Which parts of the repulsion open the window

Example 1: methylsodium with its C–H3, C–H4 and C–H5 bonds stretched to 1.40 Å, in 6-31G

Methylsodium (CH₃Na, SMILES [Na]C), with its C–H3, C–H4 and C–H5 bonds stretched from 1.09 to 1.40 Å. Its nuclei are fixed at these points, in Å:
Na 0 1.126 0
C 0 −1.2 0
H3 0.648 −1.728 −1.123
H4 −1.297 −1.728 0
H5 0.648 −1.728 1.123
We keep 8 electrons in 22 localized RHF/6-31G orbitals, and freeze 12 core electrons. Filled in Hartree–Fock: 1 = σ(Na–C), 2 = σ(C–H3), 3 = σ(C–H4), 4 = σ(C–H5). Empty: 5 = sp(Na), 6 = px(Na), 7 = pz(Na), 8 = σ*(Na–C), 9 = σ*(C–H3), 10 = σ*(C–H4), 11 = σ*(C–H5). Outer (empty, and beyond the valence shells): 12–15 = s, px, py, pz on Na; 16–19 = s, px, py, pz on C; 20 = s on H3; 21 = s on H4; 22 = s on H5.

H is the Hamiltonian in these orbitals, defined by its integrals rounded to doubles, and E₀ is its lowest singlet energy, in this finite basis and not the continuum. Energies are in millihartree, measured from the Hartree–Fock energy, rounded to −201.28207 hartree. Hartree–Fock means the solution that our iterations reach, which need not be the lowest. Bounds are proved, rounding errors included, and other numbers are only computed. The bounds are rounded outwards, and the windows between them come from the printed numbers. A solve can stop short of its optimum, usually by under 0.1 millihartree, so two solves of the same program can differ slightly.

A lower bound L comes from a semidefinite program that writes H − L as a sum of squares, plus terms that vanish at this electron number and spin. The P, Q and G conditions supply the squares O†O in which O is a sum of terms a_p a_q (P), of terms a†_p a†_q (Q), or of terms a†_p a_q and a constant (G). The T2′ condition supplies (C + u)†(C + u) + (C + v)(C + v)†, whose three-body parts cancel. Here C is a sum of cubic terms a†_p a_q a_r, and u and v are sums of single annihilators. The T1 condition supplies C†C + CC† with C a sum of terms a_p a_q a_r. For a singlet, T1 and T2′ each split by the spin of C, into a doublet and a quartet part. The quartet part of T2′ has no u or v, so it is plain T2. The dual program minimizes the energy over one- and two-electron density matrices that give the vanishing terms a zero mean and no allowed square a negative one. No real state need have these relaxed density matrices. A square's mean is a quadratic form in its coefficients, so each condition says that this form's matrix has no negative eigenvalue. To write it, we normal-order the terms with respect to Hartree–Fock, and count distinct products of spin-orbital operators as orthonormal.

In the tables of lower bounds, each row adds its own conditions to P, Q and G. T2′ there means its doublet part. Some rows restrict the index triples pqr of C, but not u and v. Occupied means filled in Hartree–Fock, and outer orbitals are the empty ones beyond the valence shells. Before the bound comes the lowest eigenvalue of the added matrix at the relaxed density matrices of P, Q and G (in the last row, of T1 and the T2 quartet at those of T2′), in thousandths. A negative eigenvalue is a violation, and any above −0.05 is shown as 0. Upper bounds come from selected-CI trial states of up to about a million determinants. For each state we try two or more choices of orbitals and starting point, suggested by a rough solve with the whole T2′ doublet, and keep the most promising. The number in brackets after each upper bound is the state's second-order perturbation correction, which estimates how far the bound is from the truth, unless the search has missed a lower state. Where a second-order correction has too many terms to sum, we estimate it from a random sample of them.

Write H as its Hartree–Fock energy plus F + V, where F is the Fock operator and V the repulsion, both normal-ordered with respect to Hartree–Fock. Without V the lower bound would be exact: the orbital energies have a gap of 259, and for any chemical potential μ in that gap, F − μ(N̂ − N) is a sum of squares, where N̂ counts the electrons and N is their number. To see what makes it inexact we now alter H, and let E₀ be the lowest singlet energy of each altered Hamiltonian.

First we replace V by λV, to see how fast each window opens. Second order (MP2) gives E₀ ≈ −118.6 λ². From the second table on, the exponent is the power of λ that the window follows since the table before, wherever both windows exceed 0.02.

At λ = 0.3, second order gives −10.7, and E₀ ≤ −11.109 (0.00).
conditions | T2′ triples | lowest eigenvalue | E₀ ≥ | window
P, Q and G alone | 0 | – | −12.766 | 1.657
T2′ with p occupied | 1936 | −1.6 | −11.606 | 0.497
T2′ in full | 10648 | −1.9 | −11.115 | 0.006
T2′, T1 and the T2 quartet | – | 0 | −11.115 | 0.006

At λ = 0.5, second order gives −29.6, and E₀ ≤ −32.057 (0.00).
conditions | T2′ triples | lowest eigenvalue | E₀ ≥ | window | exponent
P, Q and G alone | 0 | – | −37.256 | 5.199 | 2.2
T2′ with p occupied | 1936 | −5.5 | −33.848 | 1.791 | 2.5
T2′ in full | 10648 | −6.2 | −32.090 | 0.033 | –
T2′, T1 and the T2 quartet | – | 0 | −32.090 | 0.033 | –

At λ = 0.75, second order gives −66.7, and E₀ ≤ −76.786 (0.00).
conditions | T2′ triples | lowest eigenvalue | E₀ ≥ | window | exponent
P, Q and G alone | 0 | – | −90.837 | 14.051 | 2.5
T2′ with p occupied | 1936 | −15.8 | −82.723 | 5.937 | 3.0
T2′ in full | 10648 | −18.1 | −77.010 | 0.224 | 4.7
T2′, T1 and the T2 quartet | – | 0 | −77.010 | 0.224 | 4.7

At λ = 1, second order gives −118.6, and E₀ ≤ −148.919 (−0.02).
conditions | T2′ triples | lowest eigenvalue | E₀ ≥ | window | exponent
P, Q and G alone | 0 | – | −180.177 | 31.258 | 2.8
T2′ with p occupied | 1936 | −38.0 | −165.024 | 16.105 | 3.5
T2′ in full | 10648 | −43.4 | −150.012 | 1.093 | 5.5
T2′, T1 and the T2 quartet | – | 0 | −150.012 | 1.093 | 5.5

At λ = 1.4, second order gives −232.5, and E₀ ≤ −378.115 (−0.15).
conditions | T2′ triples | lowest eigenvalue | E₀ ≥ | window | exponent
P, Q and G alone | 0 | – | −461.002 | 82.887 | 2.9
T2′ with p occupied | 1936 | −109.5 | −435.118 | 57.003 | 3.8
T2′ in full | 10648 | −136.5 | −388.344 | 10.229 | 6.6
T2′, T1 and the T2 quartet | – | −0.8 | −388.343 | 10.228 | 6.6

Now we go back to the true F and V, but keep only some classes of V's terms. The class (pq|rs) holds the terms that move one electron from q to p and another from s to r, and their adjoints, where f is a filled orbital and e an empty one.
- (fe|fe): double excitations.
- (fe|ef): exchange between a hole and a particle.
- (ff|ee): attraction between a hole and a particle.
- (ff|ff): scattering of two holes.
- (ee|ee): scattering of two particles.
- (ff|fe): a hole making a particle–hole pair.
- (ee|fe): a particle making a particle–hole pair.
We start from all of them. Each round tries removing each class but the double excitations, and keeps the removal that leaves the narrowest T2′ window. We never keep the attraction without both kinds of scattering, which balance it. Before each result we give the first-order change in energy, from the previous trial state. The count of electrons is for the new trial state.

Round 1.
removed | first-order change | electrons in empty orbitals | E₀ ≤ | with P, Q and G, ≥ | window | lowest T2′ eigenvalue | with T2′, ≥ | window
(fe|ef) | −64.8 | 1.123 | −314.39 (−0.12) | −420.14 | 105.75 | −160.5 | −324.14 | 9.75
(ff|ee) | 255.4 | 0.034 | −61.94 (0.00) | −63.24 | 1.30 | −0.9 | −62.24 | 0.30
(ff|ff) and (ff|ee) | 187.8 | 0.047 | −71.47 (0.00) | −75.35 | 3.88 | −2.4 | −71.77 | 0.30
(ee|ee) and (ff|ee) | 184.8 | 0.048 | −73.64 (0.00) | −77.27 | 3.63 | −2.0 | −73.95 | 0.31
(ff|fe) | 7.2 | 0.304 | −163.33 (−0.01) | −259.44 | 96.11 | −123.0 | −172.89 | 9.56
(ee|fe) | 14.8 | 0.331 | −156.19 (−0.03) | −256.51 | 100.32 | −132.9 | −166.41 | 10.22
We remove (ff|ee).

Round 2.
removed | first-order change | electrons in empty orbitals | E₀ ≤ | with P, Q and G, ≥ | window | lowest T2′ eigenvalue | with T2′, ≥ | window
(fe|ef) | −11.9 | 0.055 | −78.43 (0.00) | −80.42 | 1.99 | −1.0 | −79.05 | 0.62
(ff|ff) | −8.0 | 0.047 | −71.47 (0.00) | −75.35 | 3.88 | −2.4 | −71.77 | 0.30
(ee|ee) | −9.6 | 0.048 | −73.64 (0.00) | −77.27 | 3.63 | −2.0 | −73.95 | 0.31
(ff|fe) | −0.1 | 0.036 | −63.52 (0.00) | −65.10 | 1.58 | −0.9 | −63.80 | 0.28
(ee|fe) | 1.8 | 0.035 | −62.47 (0.00) | −64.14 | 1.67 | −0.9 | −62.73 | 0.26
We remove (ee|fe).

Round 3.
removed | first-order change | electrons in empty orbitals | E₀ ≤ | with P, Q and G, ≥ | window | lowest T2′ eigenvalue | with T2′, ≥ | window
(fe|ef) | −12.4 | 0.061 | −80.15 (0.00) | −82.85 | 2.70 | −1.2 | −80.77 | 0.62
(ff|ff) | −8.2 | 0.049 | −72.26 (0.00) | −77.20 | 4.94 | −2.6 | −72.54 | 0.28
(ee|ee) | −9.8 | 0.049 | −74.31 (0.00) | −78.73 | 4.42 | −2.1 | −74.59 | 0.28
(ff|fe) | 2.8 | 0.032 | −61.14 (0.00) | −62.30 | 1.16 | −0.9 | −61.35 | 0.21
We remove (ff|fe).

Last, we sort V's terms by how local they are. Put each empty orbital with the filled orbital that it has the largest exchange integral with. That gives the domains {1, 5, 8, 12–16, 18}, {2, 7, 9, 19, 20}, {3, 6, 10, 17, 21} and {4, 11, 22}, each with one pair of electrons. We keep all of F. The only terms that the last row lacks are those that transfer two electrons between domains.
terms kept | first-order change | electrons in empty orbitals | E₀ ≤ | with P, Q and G, ≥ | window | lowest T2′ eigenvalue | with T2′, ≥ | window
all four indices in one domain | – | 0.177 | −91.26 (0.00) | −92.14 | 0.88 | −9.0 | −91.31 | 0.05
also those that leave each electron in its own domain | −0.5 | 0.240 | −124.16 (0.00) | −128.75 | 4.59 | −13.4 | −124.38 | 0.22
also those that swap electrons between two domains | 5.3 | 0.252 | −125.21 (0.00) | −136.01 | 10.80 | −11.9 | −125.54 | 0.33
also those that transfer one electron in all | 3.9 | 0.263 | −142.05 (−0.02) | −162.98 | 20.93 | −23.3 | −142.89 | 0.84

Example 2: methylgermane, in the valence orbitals of 6-31G

The definitions and methods carry over from above, with every symbol now referring to this example.

Methylgermane (CH₆Ge, SMILES C[GeH3]). Its nuclei are fixed at these points, in Å:
C 0 1.569 0
Ge 0 −0.39 0
H3 1.017 1.954 0
H4 −0.508 1.954 0.88
H5 −0.508 1.954 −0.88
H6 0.695 −0.935 1.204
H7 −1.391 −0.935 0
H8 0.695 −0.935 −1.204
We keep 14 electrons in 14 localized RHF/6-31G valence orbitals, freeze 30 core electrons and leave out everything beyond the span of the intrinsic atomic orbitals (built on a minimal ANO-RCC basis). Filled in Hartree–Fock: 1 = σ(C–Ge), 2 = σ(C–H3), 3 = σ(C–H4), 4 = σ(C–H5), 5 = σ(Ge–H6), 6 = σ(Ge–H7), 7 = σ(Ge–H8). Empty: 8 = σ*(C–Ge), 9 = σ*(C–H3), 10 = σ*(C–H4), 11 = σ*(C–H5), 12 = σ*(Ge–H6), 13 = σ*(Ge–H7), 14 = σ*(Ge–H8).

Energies are in millihartree, measured from the Hartree–Fock energy, rounded to −2116.34605 hartree.

Occupied means filled in Hartree–Fock.

Write H as its Hartree–Fock energy plus F + V, where F is the Fock operator and V the repulsion, both normal-ordered with respect to Hartree–Fock. Without V the lower bound would be exact: the orbital energies have a gap of 773, and for any chemical potential μ in that gap, F − μ(N̂ − N) is a sum of squares, where N̂ counts the electrons and N is their number.

First we raise the energy of every empty orbital in F by δ, which weakens the correlation. Let E₂ be the second-order (MP2) energy. From the second table on, the exponent is the power of E₂ that the window follows since the table before, wherever both windows exceed 0.02.

At δ = 2000, E₂ = −30.7 and E₀ ≤ −33.832 (0.00).
conditions | T2′ triples | lowest eigenvalue | E₀ ≥ | window
P, Q and G alone | 0 | – | −45.305 | 11.473
T2 quartet | – | −1.0 | −36.888 | 3.056
T2′ with at least two indices occupied | 1372 | −2.1 | −34.197 | 0.365
T2′ in full | 2744 | −2.7 | −33.851 | 0.019
T2′, T1 and the T2 quartet | – | 0 | −33.850 | 0.018

At δ = 800, E₂ = −50.1 and E₀ ≤ −59.158 (0.00).
conditions | T2′ triples | lowest eigenvalue | E₀ ≥ | window | exponent
P, Q and G alone | 0 | – | −79.661 | 20.503 | 1.2
T2 quartet | – | −2.9 | −65.107 | 5.949 | 1.4
T2′ with at least two indices occupied | 1372 | −6.6 | −60.490 | 1.332 | 2.6
T2′ in full | 2744 | −8.6 | −59.239 | 0.081 | –
T2′, T1 and the T2 quartet | – | 0 | −59.239 | 0.081 | –

At δ = 200, E₂ = −73.5 and E₀ ≤ −95.672 (0.00).
conditions | T2′ triples | lowest eigenvalue | E₀ ≥ | window | exponent
P, Q and G alone | 0 | – | −129.251 | 33.579 | 1.3
T2 quartet | – | −7.4 | −107.102 | 11.430 | 1.7
T2′ with at least two indices occupied | 1372 | −17.7 | −99.810 | 4.138 | 3.0
T2′ in full | 2744 | −22.7 | −95.986 | 0.314 | 3.5
T2′, T1 and the T2 quartet | – | 0 | −95.986 | 0.314 | 3.5

At δ = 0, E₂ = −87.2 and E₀ ≤ −121.417 (0.00).
conditions | T2′ triples | lowest eigenvalue | E₀ ≥ | window | exponent
P, Q and G alone | 0 | – | −164.016 | 42.599 | 1.4
T2 quartet | – | −11.9 | −137.664 | 16.247 | 2.1
T2′ with at least two indices occupied | 1372 | −28.2 | −128.798 | 7.381 | 3.4
T2′ in full | 2744 | −36.2 | −122.040 | 0.623 | 4.0
T2′, T1 and the T2 quartet | – | 0 | −122.040 | 0.623 | 4.0

At δ = −200, E₂ = −107.5 and E₀ ≤ −168.772 (−0.02).
conditions | T2′ triples | lowest eigenvalue | E₀ ≥ | window | exponent
P, Q and G alone | 0 | – | −227.626 | 58.854 | 1.5
T2 quartet | – | −22.1 | −195.988 | 27.216 | 2.5
T2′ with at least two indices occupied | 1372 | −50.2 | −185.637 | 16.865 | 3.9
T2′ in full | 2744 | −64.1 | −170.416 | 1.644 | 4.6
T2′, T1 and the T2 quartet | – | 0 | −170.416 | 1.644 | 4.6

Now we go back to the true F and V, but keep only some classes of V's terms.
We start from all of them.

Round 1.
removed | first-order change | electrons in empty orbitals | E₀ ≤ | with P, Q and G, ≥ | window | lowest T2′ eigenvalue | with T2′, ≥ | window
(fe|ef) | −30.9 | 0.318 | −170.26 (−0.01) | −247.91 | 77.65 | −78.0 | −171.37 | 1.11
(ff|ee) | 178.7 | 0.028 | −51.18 (0.00) | −53.28 | 2.10 | −1.0 | −51.38 | 0.20
(ff|ff) and (ff|ee) | 130.2 | 0.039 | −60.30 (0.00) | −66.32 | 6.02 | −2.1 | −60.53 | 0.23
(ee|ee) and (ff|ee) | 133.5 | 0.038 | −59.47 (0.00) | −65.08 | 5.61 | −2.0 | −59.69 | 0.22
(ff|fe) | 1.7 | 0.185 | −126.38 (0.00) | −195.67 | 69.29 | −51.5 | −128.07 | 1.69
(ee|fe) | 0.5 | 0.189 | −127.10 (0.00) | −195.32 | 68.22 | −55.1 | −128.72 | 1.62
We remove (ff|ee).

Round 2.
removed | first-order change | electrons in empty orbitals | E₀ ≤ | with P, Q and G, ≥ | window | lowest T2′ eigenvalue | with T2′, ≥ | window
(fe|ef) | −6.1 | 0.037 | −58.66 (0.00) | −61.26 | 2.60 | −1.1 | −58.97 | 0.31
(ff|ff) | −7.7 | 0.039 | −60.30 (0.00) | −66.32 | 6.02 | −2.1 | −60.53 | 0.23
(ee|ee) | −7.1 | 0.038 | −59.47 (0.00) | −65.08 | 5.61 | −2.0 | −59.69 | 0.22
(ff|fe) | 0.2 | 0.029 | −51.62 (0.00) | −54.05 | 2.43 | −1.0 | −51.84 | 0.22
(ee|fe) | 0.1 | 0.029 | −51.67 (0.00) | −54.14 | 2.47 | −1.0 | −51.89 | 0.22
We remove (ee|ee).

Round 3.
removed | first-order change | electrons in empty orbitals | E₀ ≤ | with P, Q and G, ≥ | window | lowest T2′ eigenvalue | with T2′, ≥ | window
(fe|ef) | −8.0 | 0.051 | −69.46 (0.00) | −76.52 | 7.06 | −2.5 | −69.79 | 0.33
(ff|ff) | −10.5 | 0.058 | −72.54 (0.00) | −93.53 | 20.99 | −11.0 | −72.65 | 0.11
(ff|fe) | 0.2 | 0.039 | −60.12 (0.00) | −66.65 | 6.53 | −2.1 | −60.37 | 0.25
(ee|fe) | 0.1 | 0.039 | −60.19 (0.00) | −66.57 | 6.38 | −2.0 | −60.41 | 0.22
We remove (ff|ff).

Last, we sort V's terms by how local they are. Put each empty orbital with the filled orbital that it has the largest exchange integral with. That gives the domains {1, 8}, {2, 9}, {3, 10}, {4, 11}, {5, 12}, {6, 13} and {7, 14}, each with one pair of electrons.
terms kept | first-order change | electrons in empty orbitals | E₀ ≤ | with P, Q and G, ≥ | window | lowest T2′ eigenvalue | with T2′, ≥ | window
all four indices in one domain | – | 0.126 | −88.40 (0.00) | −88.62 | 0.22 | −11.0 | −88.41 | 0.01
also those that leave each electron in its own domain | −0.2 | 0.135 | −103.96 (0.00) | −106.24 | 2.28 | −26.6 | −104.04 | 0.08
also those that swap electrons between two domains | 5.0 | 0.146 | −105.12 (0.00) | −112.82 | 7.70 | −13.4 | −105.24 | 0.12
also those that transfer one electron in all | −1.5 | 0.160 | −114.55 (0.00) | −135.25 | 20.70 | −25.4 | −114.89 | 0.34

Example 3: CuH₂⁻ with its Cu–H2 and Cu–H3 bonds stretched to 1.75 Å (singlet), in 6-31G

The definitions and methods carry over from above, with every symbol now referring to this example.

CuH₂⁻, bent to 120°, with its Cu–H2 and Cu–H3 bonds stretched from 1.51 to 1.75 Å. Its nuclei are fixed at these points, in Å:
Cu 0 0 0.056
H2 0 1.516 −0.819
H3 0 −1.516 −0.819
We keep 14 electrons in 22 localized RHF/6-31G orbitals, and freeze 18 core electrons. They are 7 filled, 1 empty valence and 14 outer.

Energies are in millihartree, measured from the Hartree–Fock energy, rounded to −1639.68390 hartree.

In the tables of lower bounds, each row adds its own conditions to P, Q and G. Occupied means filled in Hartree–Fock, and outer orbitals are the empty ones beyond the valence shells. Before the bound comes the lowest eigenvalue of the added matrix at the relaxed density matrices of P, Q and G, in thousandths.

Write H as its Hartree–Fock energy plus F + V, where F is the Fock operator and V the repulsion, both normal-ordered with respect to Hartree–Fock. Without V the lower bound would be exact: the orbital energies have a gap of 297, and for any chemical potential μ in that gap, F − μ(N̂ − N) is a sum of squares, where N̂ counts the electrons and N is their number.

First we raise the energy of every empty orbital in F by δ, which weakens the correlation. Let E₂ be the second-order (MP2) energy. From the second table on, the exponent is the power of E₂ that the window follows since the table before, wherever both windows exceed 0.02.

At δ = 3000, E₂ = −113.2 and E₀ ≤ −104.538 (0.00).
conditions | T2′ triples | lowest eigenvalue | E₀ ≥ | window
P, Q and G alone | 0 | – | −110.930 | 6.392
T2 quartet | – | −0.2 | −107.789 | 3.251
T2′ with no outer index | 512 | −0.1 | −110.906 | 6.368
T2′ in full | 10648 | −0.9 | −104.569 | 0.031

At δ = 800, E₂ = −191.0 and E₀ ≤ −172.060 (−0.03).
conditions | T2′ triples | lowest eigenvalue | E₀ ≥ | window | exponent
P, Q and G alone | 0 | – | −188.323 | 16.263 | 1.8
T2 quartet | – | −1.3 | −180.865 | 8.805 | 1.9
T2′ with no outer index | 512 | −0.9 | −188.258 | 16.198 | 1.8
T2′ in full | 10648 | −5.5 | −172.316 | 0.256 | 4.0

At δ = 200, E₂ = −240.2 and E₀ ≤ −220.473 (−0.25).
conditions | T2′ triples | lowest eigenvalue | E₀ ≥ | window | exponent
P, Q and G alone | 0 | – | −251.938 | 31.465 | 2.9
T2 quartet | – | −5.3 | −239.558 | 19.085 | 3.4
T2′ with no outer index | 512 | −6.0 | −251.553 | 31.080 | 2.8
T2′ in full | 10648 | −19.8 | −221.723 | 1.250 | 6.9

At δ = 0, E₂ = −266.0 and E₀ ≤ −260.319 (−1.0).
conditions | T2′ triples | lowest eigenvalue | E₀ ≥ | window | exponent
P, Q and G alone | 0 | – | −319.739 | 59.420 | 6.2
T2 quartet | – | −15.0 | −302.557 | 42.238 | 7.8
T2′ with no outer index | 512 | −16.5 | −318.784 | 58.465 | 6.2
T2′ in full | 10648 | −56.2 | −266.510 | 6.191 | 15.7

At δ = −60, E₂ = −275.7 and E₀ ≤ −304.431 (−1.3).
conditions | T2′ triples | lowest eigenvalue | E₀ ≥ | window | exponent
P, Q and G alone | 0 | – | −382.960 | 78.529 | 7.8
T2 quartet | – | −19.9 | −366.089 | 61.658 | 10.6
T2′ with no outer index | 512 | −15.1 | −382.156 | 77.725 | 8.0
T2′ in full | 10648 | −83.2 | −317.190 | 12.759 | 20.2

Now we go back to the true F and V, but keep only some classes of V's terms.
We start from the double excitations alone. Each round tries adding each other class, and keeps the addition that leaves the narrowest T2′ window.

Round 1.
added | first-order change | electrons in empty orbitals | E₀ ≤ | with P, Q and G, ≥ | window | lowest T2′ eigenvalue | with T2′, ≥ | window
nothing, so (fe|fe) alone | – | 0.158 | −273.08 (−0.07) | −303.61 | 30.53 | −17.0 | −273.41 | 0.33
(fe|ef) | 154.9 | 0.076 | −178.80 (−0.03) | −198.10 | 19.30 | −10.0 | −178.95 | 0.15
(ff|ee), (ff|ff) and (ee|ee) | −98.7 | 0.445 | −436.02 (−0.92) | −543.84 | 107.82 | −90.6 | −445.05 | 9.03
(ff|ff) | 73.1 | 0.092 | −221.06 (−0.01) | −230.44 | 9.38 | −2.0 | −223.14 | 2.08
(ee|ee) | 50.5 | 0.107 | −233.04 (−0.02) | −244.29 | 11.25 | −2.5 | −235.06 | 2.02
(ff|fe) | 0.0 | 8.349 | −4259.13 (0.00) | −4284.98 | 25.85 | −26.1 | −4260.05 | 0.92
(ee|fe) | 0.0 | 0.184 | −292.51 (−0.29) | −348.14 | 55.63 | −27.4 | −294.01 | 1.50
We add (fe|ef).

Round 2.
added | first-order change | electrons in empty orbitals | E₀ ≤ | with P, Q and G, ≥ | window | lowest T2′ eigenvalue | with T2′, ≥ | window
(ff|ee), (ff|ff) and (ee|ee) | −42.6 | 0.164 | −238.84 (−0.21) | −281.16 | 42.32 | −37.9 | −241.50 | 2.66
(ff|ff) | 29.8 | 0.050 | −155.02 (−0.01) | −160.89 | 5.87 | −1.7 | −155.58 | 0.56
(ee|ee) | 22.6 | 0.055 | −159.73 (−0.01) | −166.50 | 6.77 | −1.8 | −160.20 | 0.47
(ff|fe) | 0.0 | 8.247 | −3014.11 (−0.02) | −3056.59 | 42.48 | −35.9 | −3015.75 | 1.64
(ee|fe) | 0.0 | 0.081 | −184.38 (−0.08) | −213.13 | 28.75 | −13.4 | −184.87 | 0.49
We add (ee|ee).

Round 3.
added | first-order change | electrons in empty orbitals | E₀ ≤ | with P, Q and G, ≥ | window | lowest T2′ eigenvalue | with T2′, ≥ | window
(ff|ee) and (ff|ff) | −49.6 | 0.164 | −238.84 (−0.21) | −281.16 | 42.32 | −37.9 | −241.50 | 2.66
(ff|ff) | 21.9 | 0.040 | −141.35 (−0.01) | −144.22 | 2.87 | −0.7 | −141.96 | 0.61
(ff|fe) | 0.0 | 0.082 | −172.81 (−0.07) | −190.68 | 17.87 | −8.0 | −174.26 | 1.45
(ee|fe) | 0.0 | 0.058 | −163.98 (−0.03) | −172.57 | 8.59 | −2.0 | −164.53 | 0.55
We add (ee|fe).